An entropy bound for a polygonal well

(a) A particle in the plane has H = −∇² + N (ħ²/2m = 1), where N = max[|−3x − y|, |−2x − 2y|, |2x|]. Enclose its lowest energy E₀.
(b) As in (a), with N = max[|−3x − y|, |−2x − 2y|, |3x|].
(c) As in (a), with N = max[|−6x|, |−2x − 2y|].

Bounds are rounded outwards (lower ones down, upper ones up). Percentage gaps come from the rounded numbers as printed.

(a) Cut the polygon N ≤ 1 into triangles from the origin, which come in opposite pairs. Half of the polygon's sides are
  −3x − y = 1 from (−1/2, 1/2) to (−1/4, −1/4): area 1/8, |∇N|² = 10
  −2x − 2y = 1 from (−1/4, −1/4) to (1/2, −1): area 3/16, |∇N|² = 8
  2x = 1 from (1/2, −1) to (1/2, −1/2): area 1/8, |∇N|² = 4
So its area is A = 2(1/8 + 3/16 + 1/8) = 7/8, and |∇N|² has the mean μ = 2(5/4 + 3/2 + 1/2)/(7/8) = 52/7.

The logarithmic Sobolev inequality and Gibbs's principle give βE₀ ≥ 2 + ln(πβ/Z) for every β > 0, where Z = ∫exp(−βN) = 2A/β². The best β makes the right side 3. The logarithmic Sobolev bound is E₀ ≥ 3(π/(2eA))^(1/3) = 3(4π/(7e))^(1/3) > 2.61.

The state exp(−aN²/2) has the energy μa + √(π/(4a)). The best width of the trial state gives E₀ ≤ 3(πμ/16)^(1/3) = 3(13π/28)^(1/3) < 3.41.

So 2.61 ≤ E₀ ≤ 3.41, a gap of 23% of the upper bound. A grid gives about 2.91 (uncertified).

(b) Half of the polygon's sides are
  −3x − y = 1 from (−1/3, 0) to (−1/4, −1/4): area 1/24, |∇N|² = 10
  −2x − 2y = 1 from (−1/4, −1/4) to (1/3, −5/6): area 7/48, |∇N|² = 8
  3x = 1 from (1/3, −5/6) to (1/3, 0): area 5/36, |∇N|² = 9
So its area is A = 2(1/24 + 7/48 + 5/36) = 47/72, and |∇N|² has the mean μ = 2(5/12 + 7/6 + 5/4)/(47/72) = 408/47.

The logarithmic Sobolev bound is E₀ ≥ 3(π/(2eA))^(1/3) = 3(36π/(47e))^(1/3) > 2.88.

The best width of the trial state gives E₀ ≤ 3(πμ/16)^(1/3) = 3(51π/94)^(1/3) < 3.59.

So 2.88 ≤ E₀ ≤ 3.59, a gap of 20% of the upper bound. A grid gives about 3.10 (uncertified).

(c) Half of the polygon's sides are
  −6x = 1 from (−1/6, 2/3) to (−1/6, −1/3): area 1/12, |∇N|² = 36
  −2x − 2y = 1 from (−1/6, −1/3) to (1/6, −2/3): area 1/12, |∇N|² = 8
So its area is A = 2(1/12 + 1/12) = 1/3, and |∇N|² has the mean μ = 2(3 + 2/3)/(1/3) = 22.

The logarithmic Sobolev bound is E₀ ≥ 3(π/(2eA))^(1/3) = 3(3π/(2e))^(1/3) > 3.60.

The best width of the trial state gives E₀ ≤ 3(πμ/16)^(1/3) = 3(11π/8)^(1/3) < 4.89.

So 3.60 ≤ E₀ ≤ 4.89, a gap of 26% of the upper bound. A grid gives about 4.11 (uncertified).